Weighted clusters for the mixed-spin (1/2, 1) Heisenberg model on a bond-depleted body-centred cubic lattice, J = (1, 1, 1)

Spins 1/2 (A sites) and 1 (B sites) sit on an infinite body-centred cubic lattice with 3/8 of its bonds removed. Its 3D cell has four sites (A, B1 to B3), and B1(−1,0,−1) is B1 shifted by (−1,0,−1) cells. Each cell's ten bonds form three symmetry classes:
class 1, J₁ = 1: A–B1, A–B1(−1,0,−1), A–B2, A–B2(0,−1,1), A–B3, A–B3(−1,1,0) (making separate nets)
class 2, J₂ = 1: B1–B1(1,0,0), B2–B2(1,0,0), B3–B3(1,0,0) (making chains)
class 3, J₃ = 1: A–A(1,0,0) (making chains)
H = Σ J Sᵢ·Sⱼ counts each bond once, with ħ = 1. Bound the ground-state energy per site, e.

Bounds are rounded outwards (lower ones down, upper ones up). Unless stated otherwise, gaps and percentages come from the printed numbers.

Let c₁, c₂, c₃ be the means of ⟨S·S⟩ over each class. Then e = 1.5 c₁ + 0.75 c₂ + 0.25 c₃. Adding angular momenta shows 2c₁ + 2c₂ ≥ −4 on a four-arm star (B1, A, A(1,0,1), B1(1,0,0), B1(−1,0,0)) and 6c₁ + 2c₃ ≥ −4 on an eight-arm star. Multiplying by 0.375 and 0.125 and summing gives e ≥ −2.0000.

Any state bounds e from above. These repeat a unit along the given cell vectors, perhaps with commuting or disjoint gates on top, so that interval arithmetic can evaluate them on the infinite lattice.
optimized unit | repeated by | e ≤
eight unentangled spins | (1,0,1) (1,−1,0) (0,1,−1) | −1.5625 + 10⁻⁶
eight spins with 20 commuting gates exp(−iθSᶻSᶻ), one a bond, in local axes | (1,0,1) (1,−1,0) (0,1,−1) | −1.7821
one 8-site and two 4-site clusters | (2,1,−1) (1,0,1) (1,−1,0) | −1.6938
one 8-site cluster joined by two 3-site and one 2-site gate | (1,0,1) (1,−1,0) (0,1,−1) | −1.7749

For Anderson's cluster bound, spread one cell's total couplings, 6 for c₁, 3 for c₂ and 1 for c₃, over the matching terms in a cluster, to make an operator W. Averaged over its symmetry copies, ⟨W⟩ = 4e in the ground state, so e ≥ λ/4 for its lowest eigenvalue λ. The weights can be tuned, and other terms added with weights that cancel over equivalent places, since neither changes that average. These are six of 50 clusters tried with tuned weights, each the best trade-off of bound and simplicity in its size range, except IV, picked as a weaker contrast:
I, a square with two of its 16 neighbours: A, B1, B1(1,0,0), A(1,0,0), A(1,0,1), A(2,0,0)
II, B1 with its four neighbours and two further sites: B1, A, A(1,0,1), B1(−1,0,0), B1(1,0,0), A(0,0,1), A(−1,0,0)
III, a class-1 bond with six of its ten neighbours: A, B1, A(1,0,0), B1(1,0,0), B1(−1,0,0), A(−1,0,0), B2, B3
IV, B1 with its four neighbours and four further sites: B1, A, A(1,0,1), B1(1,0,0), B1(−1,0,0), A(1,0,0), A(0,0,1), A(2,0,0), A(−1,0,1)
V, a class-1 bond with eight of its ten neighbours: A, B1, A(1,0,0), B1(1,0,0), B1(−1,0,0), A(−1,0,0), A(1,0,1), B1(−1,0,−1), B2, B3
VI, a class-1 bond with eight of its ten neighbours and two further sites: A, B1, A(1,0,0), B1(1,0,0), B1(−1,0,0), A(−1,0,0), A(1,0,1), B1(−1,0,−1), B2(0,−1,1), B3(−1,1,0), A(0,0,1), A(2,0,1)

The table has certified lower bounds on e, with the number of free weights in brackets. The gap is from a row's best bound to the best trial state's energy, relative to that energy's magnitude, 1.7821.
cluster | sites | bonds by class | equal weights | tuned weights | added pair terms | added four-site terms | gap | seconds
I | 6 | 3+1+2 | −2.3531 | −2.3267 (3) | −2.2900 (5) | none free | 29% | <0.1
II | 7 | 4+2+2 | −2.1684 | −2.1262 (5) | −2.1257 (11) | −2.1257 (35) | 19% | 0.2
III | 8 | 5+2+2 | −2.2052 | −2.0819 (5) | −2.0565 (14) | −2.0562 (35) | 15% | 0.5
IV | 9 | 4+2+4 | −2.1889 | −2.1195 (2) | −2.0891 (6) | −2.0877 (24) | 17% | 0.3
V | 10 | 7+2+2 | −2.0934 | −2.0051 (7) | −1.9820 (20) | −1.9817 (56) | 11% | 4
VI | 12 | 9+2+4 | −2.0818 | −1.9950 (11) | −1.9745 (31) | not run | 11% | 15
On VI, tuned weights close 29% of the gap from −2.0818 and added pair terms 6.8%. The 8 sites of III beat the 9 of IV by 0.0315.

Number the sites of V from 1 to 10. Each row's terms share its weight evenly.
for | terms | equal weight | mean in a ground state of that W | tuned weight
c₁ | 1–2 | 6/7 | −0.418 | 2.1
c₁ | 1–8 | 6/7 | −0.635 | 0.9
c₁ | 1–9, 1–10 | 12/7 | −0.635 | 1.8
c₁ | 2–7 | 6/7 | −0.590 | 1
c₁ | 3–4 | 6/7 | −0.869 | 0.1
c₁ | 5–6 | 6/7 | −0.869 | 0.1
c₂ | 2–4 | 1.5 | −1.391 | 1.5
c₂ | 2–5 | 1.5 | −1.391 | 1.5
c₃ | 1–3 | 0.5 | −0.213 | 0.5
c₃ | 1–6 | 0.5 | −0.213 | 0.5
Equal weights let c₁ be −0.869 on 5–6 but −0.418 on the equivalent 1–2. Tuning gives these two terms the weights 0.10 and 2.1, and both means become −0.601 in a mixture of the tuned W's lowest states. For total Sᶻ = 0, 1, 2, 3, 4, W's lowest levels are −8.0204, −8.0204, −8.0204, −7.8013, −7.4706, and no other sector goes below the least of them. With these rounded weights, interval Cholesky factorization proves W ≥ −8.0204, so e ≥ −2.0051.

That optimum still tells apart operators that the lattice makes equivalent. Added terms equalize the sets (a), (b) and (c) in turn, each the best of up to four tried, using nine of the 13 further free weights.
set | added terms | mean just before its turn | weight
(a) | S·S on 1–5 | 0.491 | 0.88
(a) | S·S on 2–3 | 0.438 | −0.92
(a) | S·S on 3–9, 3–10 | 0.497 | −0.27
(a) | S·S on 4–7 | 0.495 | 0.42
(a) | S·S on 6–8 | 0.497 | −0.11
(b) | S·S on 2–9, 2–10 | 0.877 | −0.36
(b) | S·S on 9–10 | 1.000 | 0.36
(c) | S·S on 1–4 | 0.487 | 0.89
(c) | S·S on 2–6 | 0.447 | −0.93
(c) | S·S on 3–8 | 0.460 | −0.1
(c) | S·S on 5–7 | 0.481 | 0.42
(c) | S·S on 6–9, 6–10 | 0.481 | −0.28
The ten earlier weights are now 2.27, 0.87, 1.87, 1.15, −0.08, −0.08, 1.5, 1.5, 0.5, 0.5. With this rounding, W ≥ −7.9289, so e ≥ −1.9823, a gain of 0.0228. With unrounded weights, the three steps bring 42%, 42% and 16% of the gain. The table's −1.9820 comes from a separate certificate, with all 20 free weights tuned to seven decimals.

The best lower bound is the table's entry for VI with added pair terms, whose certificate isn't printed. So −1.9745 ≤ e ≤ −1.7821, which is 0.2196 to 0.4120 below the unentangled state's −1.5625. Quantum Monte Carlo on 1440 sites at temperature 1/20 gives an uncertified −1.8136 ± 0.0003, 84% of the way from the lower bound to the upper.
uncertified mean | optimum of cluster VI | best trial state | difference × coefficient in e
c₁ | −0.5912 | −0.5339 | 0.0860
c₂ | −1.3623 | −1.2243 | 0.1035
c₃ | −0.2634 | −0.2526 | 0.0027
The last column adds up to 0.1922, which differs from cluster VI's gap of 0.1924 owing to rounding.

Retuning cluster V, without added terms, at other values of J₃ gives these bounds, beside its uncertified means:
J₃ | e ≥ | c₁ | c₂ | c₃
0.25 | −1.9595 | −0.61 | −1.38 | −0.23
0.5 | −1.9739 | −0.61 | −1.38 | −0.24
0.75 | −1.9891 | −0.60 | −1.38 | −0.25
1.25 | −2.0218 | −0.60 | −1.39 | −0.27
1.5 | −2.0391 | −0.59 | −1.39 | −0.28
2 | −2.0755 | −0.58 | −1.40 | −0.30